Dicke model of 10 + 5 qubits with a direct dipole coupling

Qubits with Pauli matrices X, Y, Z form groups of N = 10 and 5, and Σₛ sums over group s. They couple to an untruncated mode through q = a + a† and yₛ = ΣₛXᵢ/√Nₛ. In units of a's quantum,
H = a†a + 0.25Σ₁Zᵢ + 0.75Σ₂Zᵢ + 0.2qy₁ + 0.6qy₂ + 0.25y₁y₂.
Enclose the ground energy E over all spin sectors, and ⟨q²⟩.

Bounds and percentage ranges are rounded outwards (lower ends down, upper ends up), and product states' energies are rounded up. Gaps and percentage errors come from the printed numbers.

With |A|² = A†A, a†a = |a − a†|²/4 + q²/4 − 1/2, so the commuting coordinates x = (q, y₁, y₂) have the potential xᵀKx/4, with K = [1, 0.4, 1.2; 0.4, 0, 0.5; 1.2, 0.5, 0]. The qubits' splittings are Δ = 0.5, 1.5. If each group were an oscillator (Holstein–Primakoff), the squared frequencies would be the eigenvalues of diag(1, 0.5, 1.5)(K + diag(0, 0.5, 1.5)), so z³ − 3.5z² + 0.635z − 0.015 = 0 and z ≈ 0.0279, 0.163, 3.31. The unrounded roots estimate E as (Σ√z − 3)/2 − 6.25 ≈ −6.555. A product state with ⟨X⟩ = 0, 0, and each mode in its best Gaussian state, gives E ≤ −6.250. Ritz's method on 2046 permutation-symmetric states about it gives E ≤ −6.490, a gain of C ≈ 0.240.

From below, subtract |A|²/4 for one operator A on each mode and each qubit, as if the ground state were a Gaussian in x.
For a: A = (a − a†) + 0.75q + 0.2y₁ + 0.58y₂. Its commutator leaves (0.75 − 1)/2 = −0.125.
For a qubit of group 1: A = −icY + 0.72(X − y₁/√10) + (0.14q + 0.64y₁ + 0.15y₂)/√10. Its own X has the weight 0.72 + (0.64 − 0.72)/10 = 0.712, so c = 0.5/0.712 ≈ 0.70225 makes the commutator supply 0.25Z. In the sum over the group, Σ(X − y/√N)² = N − y² and its cross terms cancel, so the group costs 10(c² + 0.72²)/4 ≤ 2.529.
For a qubit of group 2: A = −icY + 1.31(X − y₂/√5) + (0.63q + 0.24y₁ + 1.15y₂)/√5. Its own X has the weight 1.31 + (1.15 − 1.31)/5 = 1.278, so c = 1.5/1.278 ≈ 1.1737, and the cost is 5(c² + 1.31²)/4 ≤ 3.868.
Let W's rows be the linear forms in x that end each A. What is left of K is
K + diag(0, 0.72², 1.31²) − WᵀW = [0.021, 0.0092, 0.0195; 0.0092, 0.0112, 0.012; 0.0195, 0.012, 0.0347].
That is positive semidefinite, with the nonzero pivots 0.021, 0.0072, 0.015, so E ≥ −0.125 − 2.529 − 3.868 = −6.522.

With more digits, and with parts of W left out:
restriction | lower bound | gap/C | time
no x in the mode's A (adiabatic) | −6.785 | 1.2 | 10 ms
W diagonal | −7.179 | 2.9 | 10 ms
no q in the qubits' A | −6.752 | 1.1 | 10 ms
no y in the mode's A | −6.617 | 0.53 | 10 ms
no restriction | −6.505 | 0.063 | 10 ms
The oscillator estimate is too low by 20% to 28% of C.

Re-optimized squares give H + 0.05q² ≥ −6.41 and H − 0.05q² ≥ −6.678. Subtracting E ≤ −6.49 and dividing shows 1.6 ≤ ⟨q²⟩ ≤ 3.76 in the ground state, where a's vacuum has 1.

With one thing changed, and C taken afresh in each row:
change | product state's ⟨X⟩ | its energy | oscillator estimate | E | gap/C
mode–qubit couplings × 0.25 | 0, 0 | −6.25000 | −6.29425 | [−6.29341, −6.29308] | 0.0077
× 0.5 | 0, 0 | −6.25000 | −6.32434 | [−6.32274, −6.32200] | 0.010
× 0.75 | 0, 0 | −6.2500 | −6.3862 | [−6.3812, −6.3786] | 0.020
× 1.5 | 0.8, 0.925 | −8.483 | unstable | [−8.694, −8.530] | 3.5
× 2 | 0.954, 0.981 | −14.560 | unstable | [−14.680, −14.572] | 9.0
each N × 4 | 0, 0 | −25.000 | −25.305 | [−25.284, −25.272] | 0.044
each N × 20 | 0, 0 | −125.0000 | −125.3053 | [−125.2992, −125.2938] | 0.018